# Squares that vanish on the high-spin state: the three half-filled orbitals of MgAs at 2.65 Å, taken as a quartet

MgAs, with its nuclei 2.65 Å apart along z. We keep 3 electrons in 3 localized ROHF/def2-TZVP orbitals of the quartet, and freeze the other 42. Half filled in the mean field: 1 = px(As), 2 = py(As), 3 = sp(Mg).

H = Σ h_pq E_pq + ½ Σ (pq|rs) (E_pq E_rs − δ_qr E_ps), where E_pq = a†_p↑ a_q↑ + a†_p↓ a_q↓. It is defined by these rounded integrals, in millihartree, with h_pq = h_qp and (pq|rs) = (qp|rs) = (rs|pq). Any others are zero.
h11 = −808, h22 = −808, h33 = −593
(11|11) = 371, (11|22) = 329, (11|33) = 171, (22|22) = 371, (22|33) = 171, (33|33) = 280
(12|12) = 21, (13|13) = 4, (23|23) = 4

Proved bounds are rounded outwards. Means, estimates and other approximate numbers below are rounded one at a time, so a list of them can miss its exact total in the last digit, and one that shows as zero may just be small.

The determinant |↑↑↑⟩, with every spin up, is the only one with its spin, so it is an exact eigenstate. Its energy is E₀ = −808 − 808 − 593 + 329 + 171 + 171 − 21 − 4 − 4 = −1567. Is it the lowest state of 3 electrons, and by how much? The aim is to decide that by writing H − E₀ as a sum of squares |A|² = A†A with nothing left over.

Diagonalizing in floating point finds no lower state, so try to prove that there is none.

## Which squares can appear

The squares must add up to zero in this state, so each A must annihilate it. Write E12 for E_pq with p = 1 and q = 2, n1 = E11 and T12 = E12 + E21. The state has no singlet pair to remove and no room to add one, so P_pp = a_p↓ a_p↑ and P_pq = a_q↓ a_p↑ + a_p↓ a_q↑ annihilate it, and so do their adjoints. No electron can move either, so E_pq − δ_pq annihilates it too. Operators that remove a triplet pair don't, so the repulsion of triplet pairs has to be disposed of in some other way. Between the pairs pq and rs it is (pr|qs) − (ps|qr), with the lower triangle
12: 308
13: 0, 167
23: 0, 0, 167

## Cancelling the triplet repulsion

Each electron has two partners, so for any symmetric matrix λ we may subtract λ(1) + λ(2) from the repulsion of every pair if we add 2 λ to h. With three orbitals, λ has just as many elements as the triplet matrix, and cancels it exactly. The diagonal needs λ_pp + λ_qq = (pp|qq) − (pq|pq), and the rest λ_pq = (pq|rr) − (pr|rq), where r is the third orbital:
λ11 = 154, λ22 = 154, λ33 = 13

What remains is H − E₀ = Σ M_xy P_x†P_y + f. Between the pairs pq and rs, M is half of (pr|qs) + (ps|qr) for the shifted repulsion:
P11: 63
P22: 21, 63
P33: 4, 4, 254
P12: 0, 0, 0, 21
P13: 0, 0, 0, 0, 4
P23: 0, 0, 0, 0, 0, 4
The one-electron part f vanishes in the high-spin state. With its highest level taken as zero, it is
f = 67 − 67 n3

## Paying for the one-electron part

Let N_s = Σ |P_pp|² + ½ Σ_{p<q} |P_pq|² count the singlet pairs. It equals (3.75 − S(S + 1))/2 for total spin S, and so does the same sum for the adjoints. Call the margin of a matrix the largest γ for which its quadratic form is still a sum of squares after subtracting γ N_s. It is the lowest eigenvalue between normalized pairs, which we round down and check exactly. M has the margin 8, but f favours pairing the electrons in its lowest eigenvectors, and has to be paid for first.

The squares of the adjoints supply one-electron terms. For different p, q and r,
P_pp P_pp† − P_pp† P_pp = 1 − n_p
P_pq P_pq† − P_pq† P_pq = 2 − n_p − n_q
P_pq P_pp† − P_pp† P_pq = −E_pq
P_rq P_rp† − P_rp† P_rq = −E_pq
So look for a symmetric Q with Σ Q_xy (P_y P_x† − P_x† P_y) = f, up to a multiple of the fixed number of electrons. Then what remains is Σ Q_xy P_y P_x† + Σ (M − Q)_xy P_x†P_y. The simplest solution pays for each level with its own P_pp, and for each hop with the P_pp of the lower of its two orbitals:
Q(P33, P33) = 67
Q has the margin 0 and M − Q has 8, so H − E₀ ≥ 8 N_s.

There are more unknowns than equations, so the other pairs can share the load. A numerical search for the largest total margin reaches about 8.0 (computed, not proved), and its rounded Q gains nothing over the simplest solution, so we keep the simplest one.

## Result

So it is proved that the multiplet with S = 3/2 is the only ground state of this Hamiltonian, as Hund's first rule would suggest, with the energy −1567 exactly, and that every other spin lies above it by at least the amount in the table. Only these orbitals take part, and they were optimized for one spin, so this doesn't settle the molecule's own spin.
The last column comes from diagonalizing in floating point, and isn't part of the proof.

| S | N_s | lower bound on its energy minus E₀ | computed |
| --- | --- | --- | --- |
| 1/2 | 1.5 | 12 | 12.0 |

# The same method for the three half-filled orbitals of MgAs at 3.70 Å, taken as a quartet

MgAs, with its nuclei 3.70 Å apart along z. We keep 3 electrons in 3 localized ROHF/def2-TZVP orbitals of the quartet, and freeze the other 42. Half filled in the mean field: 1 = px(As), 2 = py(As), 3 = pz(As).

H = Σ h_pq E_pq + ½ Σ (pq|rs) (E_pq E_rs − δ_qr E_ps), where E_pq = a†_p↑ a_q↑ + a†_p↓ a_q↓. It is defined by these rounded integrals, in millihartree, with h_pq = h_qp and (pq|rs) = (qp|rs) = (rs|pq). Any others are zero.
h11 = −1009, h22 = −1009, h33 = −985
(11|11) = 390, (11|22) = 345, (11|33) = 336, (22|22) = 390, (22|33) = 336, (33|33) = 369
(12|12) = 22, (13|13) = 22, (23|23) = 22

The determinant |↑↑↑⟩, with every spin up, is the only one with its spin, so it is an exact eigenstate. Its energy is E₀ = −1009 − 1009 − 985 + 345 + 336 + 336 − 22 − 22 − 22 = −2052. Is it the lowest state of 3 electrons, and by how much? The aim is to decide that by writing H − E₀ as a sum of squares |A|² = A†A with nothing left over.

Diagonalizing in floating point finds no lower state, so try to prove that there is none.

## Which squares can appear

The state has no singlet pair to remove and no room to add one, so P_pp = a_p↓ a_p↑ and P_pq = a_q↓ a_p↑ + a_p↓ a_q↑ annihilate it, and so do their adjoints. Operators that remove a triplet pair don't, so the repulsion of triplet pairs has to be disposed of in some other way. Between the pairs pq and rs it is (pr|qs) − (ps|qr), with the lower triangle
12: 323
13: 0, 314
23: 0, 0, 314

## Cancelling the triplet repulsion

Each electron has two partners, so for any symmetric matrix λ we may subtract λ(1) + λ(2) from the repulsion of every pair if we add 2 λ to h. The diagonal needs λ_pp + λ_qq = (pp|qq) − (pq|pq), and the rest λ_pq = (pq|rr) − (pr|rq), where r is the third orbital:
λ11 = 161.5, λ22 = 161.5, λ33 = 152.5

What remains is H − E₀ = Σ M_xy P_x†P_y + f. Between the pairs pq and rs, M is half of (pr|qs) + (ps|qr) for the shifted repulsion:
P11: 67
P22: 22, 67
P33: 22, 22, 64
P12: 0, 0, 0, 22
P13: 0, 0, 0, 0, 22
P23: 0, 0, 0, 0, 0, 22
The one-electron part f vanishes in the high-spin state. With its highest level taken as zero, it is
f = 12 − 6 n1 − 6 n2

## Paying for the one-electron part

Let N_s = Σ |P_pp|² + ½ Σ_{p<q} |P_pq|² count the singlet pairs. It equals (3.75 − S(S + 1))/2 for total spin S, and so does the same sum for the adjoints. M has the margin 42.9, but f favours pairing the electrons in its lowest eigenvectors, and has to be paid for first.

The simplest solution pays for each level with its own P_pp, and for each hop with the P_pp of the lower of its two orbitals:
Q(P11, P11) = 6, Q(P22, P22) = 6
Q has the margin 0 and M − Q has 39, so H − E₀ ≥ 39 N_s.

A numerical search for the largest total margin reaches about 42.7 (computed, not proved), and its rounded Q is
Q(P11, P11) = 15, Q(P22, P22) = 15, Q(P33, P33) = 10, Q(P12, P12) = 1, Q(P11, P22) = 12, Q(P11, P33) = 11, Q(P22, P33) = 11
Q has the margin 0 and M − Q has 41.9, so H − E₀ ≥ 41.9 N_s.

## Result

So it is proved that the multiplet with S = 3/2 is the only ground state of this Hamiltonian, as Hund's first rule would suggest, with the energy −2052 exactly, and that every other spin lies above it by at least the amount in the table. Only these orbitals take part, and they were optimized for one spin, so this doesn't settle the molecule's own spin.
The last column comes from diagonalizing in floating point, and isn't part of the proof.

| S | N_s | lower bound on its energy minus E₀ | computed |
| --- | --- | --- | --- |
| 1/2 | 1.5 | 62.85 | 65.0 |

# The same method for the three half-filled orbitals of MgAs at 4.40 Å, taken as a quartet

MgAs, with its nuclei 4.40 Å apart along z. We keep 3 electrons in 3 localized ROHF/def2-TZVP orbitals of the quartet, and freeze the other 42. Half filled in the mean field: 1 = px(As), 2 = py(As), 3 = pz(As).

H = Σ h_pq E_pq + ½ Σ (pq|rs) (E_pq E_rs − δ_qr E_ps), where E_pq = a†_p↑ a_q↑ + a†_p↓ a_q↓. It is defined by these rounded integrals, in millihartree, with h_pq = h_qp and (pq|rs) = (qp|rs) = (rs|pq). Any others are zero.
h11 = −1015, h22 = −1015, h33 = −1010
(11|11) = 391, (11|22) = 346, (11|33) = 344, (22|22) = 391, (22|33) = 344, (33|33) = 386
(12|12) = 22, (13|13) = 22, (23|23) = 22

The determinant |↑↑↑⟩, with every spin up, is the only one with its spin, so it is an exact eigenstate. Its energy is E₀ = −1015 − 1015 − 1010 + 346 + 344 + 344 − 22 − 22 − 22 = −2072. Is it the lowest state of 3 electrons, and by how much? The aim is to decide that by writing H − E₀ as a sum of squares |A|² = A†A with nothing left over.

Diagonalizing in floating point finds no lower state, so try to prove that there is none.

## Which squares can appear

The state has no singlet pair to remove and no room to add one, so P_pp = a_p↓ a_p↑ and P_pq = a_q↓ a_p↑ + a_p↓ a_q↑ annihilate it, and so do their adjoints. Operators that remove a triplet pair don't, so the repulsion of triplet pairs has to be disposed of in some other way. Between the pairs pq and rs it is (pr|qs) − (ps|qr), with the lower triangle
12: 324
13: 0, 322
23: 0, 0, 322

## Cancelling the triplet repulsion

Each electron has two partners, so for any symmetric matrix λ we may subtract λ(1) + λ(2) from the repulsion of every pair if we add 2 λ to h. The diagonal needs λ_pp + λ_qq = (pp|qq) − (pq|pq), and the rest λ_pq = (pq|rr) − (pr|rq), where r is the third orbital:
λ11 = 162, λ22 = 162, λ33 = 160

What remains is H − E₀ = Σ M_xy P_x†P_y + f. Between the pairs pq and rs, M is half of (pr|qs) + (ps|qr) for the shifted repulsion:
P11: 67
P22: 22, 67
P33: 22, 22, 66
P12: 0, 0, 0, 22
P13: 0, 0, 0, 0, 22
P23: 0, 0, 0, 0, 0, 22
The one-electron part f vanishes in the high-spin state. With its highest level taken as zero, it is
f = 2 − n1 − n2

## Paying for the one-electron part

Let N_s = Σ |P_pp|² + ½ Σ_{p<q} |P_pq|² count the singlet pairs. It equals (3.75 − S(S + 1))/2 for total spin S, and so does the same sum for the adjoints. M has the margin 44, but f favours pairing the electrons in its lowest eigenvectors, and has to be paid for first.

The simplest solution pays for each level with its own P_pp, and for each hop with the P_pp of the lower of its two orbitals:
Q(P11, P11) = 1, Q(P22, P22) = 1
Q has the margin 0 and M − Q has 44, so H − E₀ ≥ 44 N_s.

A numerical search for the largest total margin reaches about 44.0 (computed, not proved), and its rounded Q gains nothing over the simplest solution, so we keep the simplest one.

## Result

So it is proved that the multiplet with S = 3/2 is the only ground state of this Hamiltonian, as Hund's first rule would suggest, with the energy −2072 exactly, and that every other spin lies above it by at least the amount in the table. Only these orbitals take part, and they were optimized for one spin, so this doesn't settle the molecule's own spin.
The last column comes from diagonalizing in floating point, and isn't part of the proof.

| S | N_s | lower bound on its energy minus E₀ | computed |
| --- | --- | --- | --- |
| 1/2 | 1.5 | 66 | 66.0 |

# The same method for the four half-filled orbitals of CrO(NO)⁻ with its Cr–O2 bond stretched to 1.95 Å, taken as a quintet

CrO(NO)⁻, linear at the metal, with its Cr–O2 bond stretched from 1.63 to 1.95 Å. It lies along z. We keep 4 electrons in 4 localized ROHF/def2-SVP orbitals of the quintet, and freeze the other 44. Half filled in the mean field: 1 = dxz(Cr), 2 = d(Cr), 3 = dxy(Cr), 4 = d′(Cr).

H = Σ h_pq E_pq + ½ Σ (pq|rs) (E_pq E_rs − δ_qr E_ps), where E_pq = a†_p↑ a_q↑ + a†_p↓ a_q↓. It is defined by these rounded integrals, in millihartree, with h_pq = h_qp and (pq|rs) = (qp|rs) = (rs|pq). Any others are zero.
h11 = −2152, h22 = −2177, h33 = −2327, h44 = −2183, h24 = −147
(11|11) = 672, (11|22) = 626, (11|33) = 672, (11|44) = 647, (22|22) = 700, (22|33) = 697, (22|44) = 635, (33|33) = 795, (33|44) = 698, (44|44) = 695
(12|12) = 26, (13|13) = 27, (14|14) = 18, (23|23) = 25, (24|24) = 32, (34|34) = 23
(11|24) = 34, (22|24) = 49, (33|24) = 63, (44|24) = 48
(12|14) = 7, (23|34) = −7

The determinant |↑↑↑↑⟩, with every spin up, is the only one with its spin, so it is an exact eigenstate. Its energy is E₀ = −2152 − 2177 − 2327 − 2183 + 626 + 672 + 647 + 697 + 635 + 698 − 26 − 27 − 18 − 25 − 32 − 23 = −5015. Is it the lowest state of 4 electrons, and by how much? The aim is to decide that by writing H − E₀ as a sum of squares |A|² = A†A with nothing left over.

Diagonalizing in floating point finds no lower state, so try to prove that there is none.

## Which squares can appear

The state has no singlet pair to remove and no room to add one, so P_pp = a_p↓ a_p↑ and P_pq = a_q↓ a_p↑ + a_p↓ a_q↑ annihilate it, and so do their adjoints. Operators that remove a triplet pair don't, so the repulsion of triplet pairs has to be disposed of in some other way. Between the pairs pq and rs it is (pr|qs) − (ps|qr), with the lower triangle
12: 600
13: 0, 645
14: 27, 0, 629
23: 0, 0, 0, 672
24: 0, 0, 0, 0, 603
34: 0, 0, 0, −70, 0, 675

## Cancelling the triplet repulsion

Each electron has three partners, so for any symmetric matrix λ we may subtract λ(1) + λ(2) from the repulsion of every pair if we add 3 λ to h. The least-squares choice is λ = (v − tr v/6)/2, where v_pq = Σ_r ((pq|rr) − (pr|rq)) is the mean field. Rounded, it is
λ11 = 300, λ22 = 300, λ33 = 359, λ44 = 316, λ24 = 49

That leaves a much smaller triplet repulsion w,
12: 0
13: 0, −14
14: −22, 0, 13
23: 0, 0, 0, 13
24: 0, 0, 0, 0, −13
34: 0, 0, 0, −21, 0, 0
Take w_pq,rs to be antisymmetric in p, q and in r, s. Up to one-electron terms, this repulsion is ¼ Σ w_pq,rs (E_rp − δ_rp)†(E_qs − δ_qs), summed over all four indices, which is a quadratic form in operators that annihilate the state. Its lowest eigenvalue is at least −7.9, so it becomes a sum of squares when 7.9 Σ |E_pq − δ_pq|² is added. That sum is four times the number of singlet pairs, so 31.6 comes off the energy of every singlet pair. The one-electron terms, ¾ Σ w_pr,qr E_pq, are −0.75 n1 − 0.75 n3 − 0.75 T24, and they join h.

What remains is H − E₀ ≥ Σ M_xy P_x†P_y + f. Between the pairs pq and rs, M is half of (pr|qs) + (ps|qr) for the shifted repulsion, less 31.6 on the diagonal for each P_pp and 15.8 for each P_pq, as those have the squared norm 2:
P11: 40.4
P22: 26, 68.4
P33: 27, 25, 45.4
P44: 18, 32, 23, 31.4
P12: 0, 0, 0, 0, 10.2
P13: 0, 0, 0, 0, 0, 4.2
P14: 0, 0, 0, 0, −4, 0, 8.7
P23: 0, 0, 0, 0, 0, 0, 0, 15.7
P24: 7, 0, −7, −1, 0, 0, 0, 0, 9.7
P34: 0, 0, 0, 0, 0, 0, 0, 3.5, 0, 7.2
The one-electron part f vanishes in the high-spin state. With its highest level taken as zero, it is
f = 75.5 − 17.75 n1 − 42 n2 − 15.75 n3 − 0.75 T24

## Paying for the one-electron part

Let N_s = Σ |P_pp|² + ½ Σ_{p<q} |P_pq|² count the singlet pairs. It equals (6 − S(S + 1))/2 for total spin S, and so does the same sum for the adjoints. M has the margin 3.2, but f favours pairing the electrons in its lowest eigenvectors, and has to be paid for first.

The simplest solution pays for each level with its own P_pp, and for each hop with the P_pp of the lower of its two orbitals:
Q(P11, P11) = 17.75, Q(P22, P22) = 42, Q(P33, P33) = 15.75, Q(P22, P24) = 0.75
Q has the margin −0.1 and M − Q has −10, so H − E₀ ≥ −10.1 N_s.

A numerical search for the largest total margin reaches about 3.2 (computed, not proved), and its rounded Q is
Q(P11, P11) = 10, Q(P22, P22) = 23.25, Q(P33, P33) = 2, Q(P44, P44) = 1.25, Q(P12, P12) = 7, Q(P13, P13) = 3, Q(P23, P23) = 13, Q(P24, P24) = 1, Q(P11, P22) = 4, Q(P11, P33) = 4, Q(P11, P24) = 3, Q(P22, P24) = −0.25, Q(P33, P24) = 1, Q(P23, P34) = 1
Q has the margin −0.3 and M − Q has 2.1, so H − E₀ ≥ 1.8 N_s.

## Result

So it is proved that the multiplet with S = 2 is the only ground state of this Hamiltonian, as Hund's first rule would suggest, with the energy −5015 exactly, and that every other spin lies above it by at least the amount in the table. Only these orbitals take part, and they were optimized for one spin, so this doesn't settle the molecule's own spin.
The last column comes from diagonalizing in floating point, and isn't part of the proof.

| S | N_s | lower bound on its energy minus E₀ | computed |
| --- | --- | --- | --- |
| 1 | 2 | 3.6 | 82.6 |
| 0 | 3 | 5.4 | 119.8 |

# The same method for the four half-filled orbitals of CrO(NO)⁻ with its Cr–O2 bond stretched to 2.30 Å, taken as a quintet

CrO(NO)⁻, linear at the metal, with its Cr–O2 bond stretched from 1.63 to 2.30 Å. It lies along z. We keep 4 electrons in 4 localized ROHF/def2-SVP orbitals of the quintet, and freeze the other 44. Half filled in the mean field: 1 = dxz(Cr), 2 = d(Cr), 3 = dxy(Cr), 4 = d′(Cr).

H = Σ h_pq E_pq + ½ Σ (pq|rs) (E_pq E_rs − δ_qr E_ps), where E_pq = a†_p↑ a_q↑ + a†_p↓ a_q↓. It is defined by these rounded integrals, in millihartree, with h_pq = h_qp and (pq|rs) = (qp|rs) = (rs|pq). Any others are zero.
h11 = −2317, h22 = −2344, h33 = −2422, h44 = −2322, h24 = −88
(11|11) = 722, (11|22) = 674, (11|33) = 699, (11|44) = 691, (22|22) = 755, (22|33) = 726, (22|44) = 676, (33|33) = 798, (33|44) = 715, (44|44) = 731
(12|12) = 30, (13|13) = 29, (14|14) = 18, (23|23) = 25, (24|24) = 32, (34|34) = 25
(11|24) = 16, (22|24) = 27, (33|24) = 43, (44|24) = 28
(12|14) = 6, (23|34) = −8

The determinant |↑↑↑↑⟩, with every spin up, is the only one with its spin, so it is an exact eigenstate. Its energy is E₀ = −2317 − 2344 − 2422 − 2322 + 674 + 699 + 691 + 726 + 676 + 715 − 30 − 29 − 18 − 25 − 32 − 25 = −5383. Is it the lowest state of 4 electrons, and by how much? The aim is to decide that by writing H − E₀ as a sum of squares |A|² = A†A with nothing left over.

Diagonalizing in floating point finds no lower state, so try to prove that there is none.

## Which squares can appear

The state has no singlet pair to remove and no room to add one, so P_pp = a_p↓ a_p↑ and P_pq = a_q↓ a_p↑ + a_p↓ a_q↑ annihilate it, and so do their adjoints. Operators that remove a triplet pair don't, so the repulsion of triplet pairs has to be disposed of in some other way. Between the pairs pq and rs it is (pr|qs) − (ps|qr), with the lower triangle
12: 644
13: 0, 670
14: 10, 0, 673
23: 0, 0, 0, 701
24: 0, 0, 0, 0, 644
34: 0, 0, 0, −51, 0, 690

## Cancelling the triplet repulsion

Each electron has three partners, so for any symmetric matrix λ we may subtract λ(1) + λ(2) from the repulsion of every pair if we add 3 λ to h. The least-squares choice is λ = (v − tr v/6)/2, where v_pq = Σ_r ((pq|rr) − (pr|rq)) is the mean field. Rounded, it is
λ11 = 323, λ22 = 324, λ33 = 360, λ44 = 333, λ24 = 31

That leaves a much smaller triplet repulsion w,
12: −3
13: 0, −13
14: −21, 0, 17
23: 0, 0, 0, 17
24: 0, 0, 0, 0, −13
34: 0, 0, 0, −20, 0, −3
Up to one-electron terms, this repulsion is ¼ Σ w_pq,rs (E_rp − δ_rp)†(E_qs − δ_qs), summed over all four indices, which is a quadratic form in operators that annihilate the state. Its lowest eigenvalue is at least −8.2, so it becomes a sum of squares when 8.2 Σ |E_pq − δ_pq|² is added. That sum is four times the number of singlet pairs, so 32.8 comes off the energy of every singlet pair. The one-electron terms, ¾ Σ w_pr,qr E_pq, are 0.75 n1 + 0.75 n2 + 0.75 n3 + 0.75 n4 − 0.75 T24, and they join h.

What remains is H − E₀ ≥ Σ M_xy P_x†P_y + f. Between the pairs pq and rs, M is half of (pr|qs) + (ps|qr) for the shifted repulsion, less 32.8 on the diagonal for each P_pp and 16.4 for each P_pq, as those have the squared norm 2:
P11: 43.2
P22: 30, 74.2
P33: 29, 25, 45.2
P44: 18, 32, 25, 32.2
P12: 0, 0, 0, 0, 12.1
P13: 0, 0, 0, 0, 0, 6.1
P14: 0, 0, 0, 0, −4.5, 0, 10.1
P23: 0, 0, 0, 0, 0, 0, 0, 17.1
P24: 6, −4, −8, −3, 0, 0, 0, 0, 9.1
P34: 0, 0, 0, 0, 0, 0, 0, 2, 0, 7.1
The one-electron part f vanishes in the high-spin state. With its highest level taken as zero, it is
f = 93 − 25 n1 − 49 n2 − 19 n3 + 4.25 T24

## Paying for the one-electron part

Let N_s = Σ |P_pp|² + ½ Σ_{p<q} |P_pq|² count the singlet pairs. It equals (6 − S(S + 1))/2 for total spin S, and so does the same sum for the adjoints. M has the margin 1.2, but f favours pairing the electrons in its lowest eigenvectors, and has to be paid for first.

The simplest solution pays for each level with its own P_pp, and for each hop with the P_pp of the lower of its two orbitals:
Q(P11, P11) = 25, Q(P22, P22) = 49, Q(P33, P33) = 19, Q(P22, P24) = −4.25
Q has the margin −0.8 and M − Q has −15.8, so H − E₀ ≥ −16.6 N_s.

A numerical search for the largest total margin reaches about 1.2 (computed, not proved), and its rounded Q is
Q(P11, P11) = 10, Q(P22, P22) = 25, Q(P33, P33) = 2, Q(P12, P12) = 11, Q(P13, P13) = 5, Q(P14, P14) = 1, Q(P23, P23) = 14, Q(P24, P24) = 1, Q(P11, P22) = 6, Q(P11, P33) = 3, Q(P11, P24) = 3, Q(P22, P24) = −1.25, Q(P33, P24) = 1, Q(P12, P14) = −3
Q has the margin −0.6 and M − Q has 1.3, so H − E₀ ≥ 0.7 N_s.

## Result

So it is proved that the multiplet with S = 2 is the only ground state of this Hamiltonian, as Hund's first rule would suggest, with the energy −5383 exactly, and that every other spin lies above it by at least the amount in the table. Only these orbitals take part, and they were optimized for one spin, so this doesn't settle the molecule's own spin.
The last column comes from diagonalizing in floating point, and isn't part of the proof.

| S | N_s | lower bound on its energy minus E₀ | computed |
| --- | --- | --- | --- |
| 1 | 2 | 1.4 | 84.6 |
| 0 | 3 | 2.1 | 121.8 |

# The same method for the four half-filled orbitals of CrO(NO)⁻ with its Cr–O2 bond stretched to 2.80 Å, taken as a quintet

CrO(NO)⁻, linear at the metal, with its Cr–O2 bond stretched from 1.63 to 2.80 Å. It lies along z. We keep 4 electrons in 4 localized ROHF/def2-SVP orbitals of the quintet, and freeze the other 44. Half filled in the mean field: 1 = dxz(Cr), 2 = d(Cr), 3 = dxy(Cr), 4 = d′(Cr).

H = Σ h_pq E_pq + ½ Σ (pq|rs) (E_pq E_rs − δ_qr E_ps), where E_pq = a†_p↑ a_q↑ + a†_p↓ a_q↓. It is defined by these rounded integrals, in millihartree, with h_pq = h_qp and (pq|rs) = (qp|rs) = (rs|pq). Any others are zero.
h11 = −2379, h22 = −2408, h33 = −2452, h44 = −2349, h24 = 67
(11|11) = 740, (11|22) = 692, (11|33) = 708, (11|44) = 704, (22|22) = 777, (22|33) = 741, (22|44) = 689, (33|33) = 797, (33|44) = 711, (44|44) = 734
(12|12) = 33, (13|13) = 29, (14|14) = 17, (23|23) = 23, (24|24) = 34, (34|34) = 28
(11|24) = −13, (22|24) = −18, (33|24) = −34, (44|24) = −19
(12|14) = −3, (23|34) = 8

The determinant |↑↑↑↑⟩, with every spin up, is the only one with its spin, so it is an exact eigenstate. Its energy is E₀ = −2379 − 2408 − 2452 − 2349 + 692 + 708 + 704 + 741 + 689 + 711 − 33 − 29 − 17 − 23 − 34 − 28 = −5507. Is it the lowest state of 4 electrons, and by how much? The aim is to decide that by writing H − E₀ as a sum of squares |A|² = A†A with nothing left over.

Diagonalizing in floating point finds no lower state, so try to prove that there is none.

## Which squares can appear

The state has no singlet pair to remove and no room to add one, so P_pp = a_p↓ a_p↑ and P_pq = a_q↓ a_p↑ + a_p↓ a_q↑ annihilate it, and so do their adjoints. Operators that remove a triplet pair don't, so the repulsion of triplet pairs has to be disposed of in some other way. Between the pairs pq and rs it is (pr|qs) − (ps|qr), with the lower triangle
12: 659
13: 0, 679
14: −10, 0, 687
23: 0, 0, 0, 718
24: 0, 0, 0, 0, 655
34: 0, 0, 0, 42, 0, 683

## Cancelling the triplet repulsion

Each electron has three partners, so for any symmetric matrix λ we may subtract λ(1) + λ(2) from the repulsion of every pair if we add 3 λ to h. The least-squares choice is λ = (v − tr v/6)/2, where v_pq = Σ_r ((pq|rr) − (pr|rq)) is the mean field. Rounded, it is
λ11 = 332, λ22 = 336, λ33 = 360, λ44 = 332, λ24 = −26

That leaves a much smaller triplet repulsion w,
12: −9
13: 0, −13
14: 16, 0, 23
23: 0, 0, 0, 22
24: 0, 0, 0, 0, −13
34: 0, 0, 0, 16, 0, −9
Up to one-electron terms, this repulsion is ¼ Σ w_pq,rs (E_rp − δ_rp)†(E_qs − δ_qs), summed over all four indices, which is a quadratic form in operators that annihilate the state. Its lowest eigenvalue is at least −8, so it becomes a sum of squares when 8 Σ |E_pq − δ_pq|² is added. That sum is four times the number of singlet pairs, so 32 comes off the energy of every singlet pair. The one-electron terms, ¾ Σ w_pr,qr E_pq, are 0.75 n1 + 0.75 n4, and they join h.

What remains is H − E₀ ≥ Σ M_xy P_x†P_y + f. Between the pairs pq and rs, M is half of (pr|qs) + (ps|qr) for the shifted repulsion, less 32 on the diagonal for each P_pp and 16 for each P_pq, as those have the squared norm 2:
P11: 44
P22: 33, 73
P33: 29, 23, 45
P44: 17, 34, 28, 38
P12: 0, 0, 0, 0, 12.5
P13: 0, 0, 0, 0, 0, 6.5
P14: 0, 0, 0, 0, 5, 0, 12.5
P23: 0, 0, 0, 0, 0, 0, 0, 18
P24: −3, 8, 8, 7, 0, 0, 0, 0, 11.5
P34: 0, 0, 0, 0, 0, 0, 0, 0, 0, 7.5
The one-electron part f vanishes in the high-spin state. With its highest level taken as zero, it is
f = 97.5 − 30 n1 − 47.75 n2 − 19.75 n3 − 11 T24

## Paying for the one-electron part

Let N_s = Σ |P_pp|² + ½ Σ_{p<q} |P_pq|² count the singlet pairs. It equals (6 − S(S + 1))/2 for total spin S, and so does the same sum for the adjoints. M has the margin 2.8, but f favours pairing the electrons in its lowest eigenvectors, and has to be paid for first.

The simplest solution pays for each level with its own P_pp, and for each hop with the P_pp of the lower of its two orbitals:
Q(P11, P11) = 30, Q(P22, P22) = 47.75, Q(P33, P33) = 19.75, Q(P22, P24) = 11
Q has the margin −4.7 and M − Q has −19.8, so H − E₀ ≥ −24.5 N_s.

A numerical search for the largest total margin reaches about 2.8 (computed, not proved), and its rounded Q is
Q(P11, P11) = 15.25, Q(P22, P22) = 27, Q(P33, P33) = 6, Q(P44, P44) = 0.25, Q(P12, P12) = 11, Q(P13, P13) = 5, Q(P14, P14) = 2, Q(P23, P23) = 12, Q(P24, P24) = 1, Q(P11, P22) = 11, Q(P11, P33) = 8, Q(P22, P24) = 4, Q(P33, P24) = −1, Q(P12, P14) = 5, Q(P23, P34) = 2
Q has the margin −0.7 and M − Q has 2.8, so H − E₀ ≥ 2.1 N_s.

## Result

So it is proved that the multiplet with S = 2 is the only ground state of this Hamiltonian, as Hund's first rule would suggest, with the energy −5507 exactly, and that every other spin lies above it by at least the amount in the table. Only these orbitals take part, and they were optimized for one spin, so this doesn't settle the molecule's own spin.
The last column comes from diagonalizing in floating point, and isn't part of the proof.

| S | N_s | lower bound on its energy minus E₀ | computed |
| --- | --- | --- | --- |
| 1 | 2 | 4.2 | 80.0 |
| 0 | 3 | 6.3 | 118.8 |